Ground state of 14 particles with the Yukawa repulsion exp(−2r)/r on an open cylinder

14 identical classical particles lie on the cylinder ρ = 1, 0 ≤ z ≤ 8 (ρ is the distance from the z axis). Each of the 91 pairs adds v = exp(−2r)/r, with r the straight-line distance. Enclose the lowest energy E₀ over all configurations.

Bounds are rounded outwards (lower ones down, upper ones up). Gaps come from the printed bounds, and shares of the gap are rounded so that they add up.

The tangent in r² at r = 6.05 gives v ≥ 6.9379×10⁻⁶ − 1.6445×10⁻⁷r² (rounded outwards). All points lie in a ball of squared radius 17, so Σ_pairs r² ≤ 3332, and E₀ ≥ 8×10⁻⁵. A regular 14-gon at ρ = 1 has the distances 0.445, 0.868, 1.247, 1.564, 1.802, 1.95, 2. Unrounded, they give v = 0.923, 0.203, 0.0662, 0.0280, 0.0151, 0.0104, 0.00916, so E₀ ≤ 17.6.

The best of 600 numerical descents (point group C2), with its particles grouped by place on the meridian, and with distances and energies from the unrounded positions:
particles | ρ | z | azimuths φ (°) | nearest r | Σv within
3 | 1 | 0 | 0 115 235 | 1.69 to 1.74 | 0.0546
2 | 1 | 1.76 to 1.94 | 157 306 | 1.939 | 0.0107
1 | 1 | 3.011 | 44 | 1.953 | 0
1 | 1 | 3.547 | 247 | 1.892 | 0
1 | 1 | 4.453 | 134 | 1.892 | 0
1 | 1 | 4.989 | 337 | 1.953 | 0
2 | 1 | 6.06 to 6.24 | 75 224 | 1.939 | 0.0107
3 | 1 | 8 | 21 146 266 | 1.69 to 1.74 | 0.0546
Pairs between rows add 0.1944. The total, verified and rounded up, gives E₀ ≤ 0.3250.

Let K(x, x′) = Σ_m K_m(s, s′) cos m(φ − φ′), s being the place on the meridian. If each K_m is a positive semidefinite form in a few functions of s, then Σ_ij K, with i = j included, is a sum of squares. Subtracting it and sharing the one-body terms among the pairs gives E₀ ≥ 91 min [v − 2K(x, x′) + W(x) + W(x′)] with W = −K(x, x)/13. With functions adapted to the trial configuration above, a semidefinite program picks K at sampled positions, and the minimum is then bounded rigorously on small cells that cover all positions. Its dual, the relaxed optimum, is a pair distribution that no configuration need have. The table gives its (uncertified) particle count and mean z in zones cut midway between the rows above, omitting zones with under 0.01 and merging neighbours whose means nearly coincide. Gaps are relative to 14a|v′(a)| = 0.808, with a = 1.89 the median nearest distance.
functions for m = 0, 1, … | relaxed optimum | lower bound | gap | seconds
5 2 | 2.51 at 0.07, 2.4 at 1.47, 1.17 at 3.19, 2.08 at 4.05, 1.07 at 4.96, 2.2 at 6.62, 2.57 at 7.88 | 0.132 | 24% | 6.5
7 4 1 | 3.23 at 0.05, 2.46 at 2.08, 0.23 at 2.92, 1.1 at 3.75, 1.09 at 4.26, 0.24 at 5.14, 2.43 at 5.93, 3.22 at 7.95 | 0.220 | 13% | 6.7
9 7 5 1 | 2.82 at 0.03, 2.33 at 1.88, 0.83 at 2.93, 1.16 at 3.82, 0.89 at 4.23, 0.87 at 5.09, 2.28 at 6.14, 2.82 at 7.97 | 0.3075 | 2.2% | 7.4
12 10 9 7 3 | 2.77 at 0.01, 2.2 at 1.78, 1.03 at 3.03, 1.05 at 3.6, 0.96 at 4.45, 1.02 at 4.98, 2.19 at 6.22, 2.78 at 7.99 | 0.3158 | 1.1% | 11
13 12 12 12 11 8 3 | 2.79 at ≈0, 2.2 at 1.79, 0.94 at 3.08, 1.06 at 3.49, 1.22 at 4.54, 0.79 at 4.96, 2.2 at 6.21, 2.8 at 8 | 0.3184 | 0.82% | 21

Of the best kernel's gap of 0.0066 (with shares from unrounded values), 62% is the trial's Σ_ij K, led by m = 0 (23%), m = 2 (19%) and m = 1 (15%). Passing from sampled positions to whole cells loses 9%, and the rest is pairs above the minimum.

The number n of particles with 1 < z < 7 is 8 in the trial and 8.41 in the best kernel's relaxed optimum. Once n is fixed, pairs with two, one or no particles there can have separate minima. For n = 8 a new kernel gives 28 × 0.0030268 + 48 × 0.0036007 + 15 × 0.0040966 ≥ 0.3190. One more kernel is made for n = 0 to 7 together and one for n = 9 to 14 together (62 s in all), and each n takes the best bound from any kernel, the earlier ones included:
n | E, at least
0 to 5 | 0.3662
6 | 0.3475
7 | 0.3298
8 | 0.3190
9 | 0.3215
10 | 0.3303
11 to 14 | 0.3388
Bounds above 0.3250 rule out all but n = 8 and 9 for a ground state. In all, 0.3190 ≤ E₀ ≤ 0.3250, a gap of 0.74% against the tangent's 40%.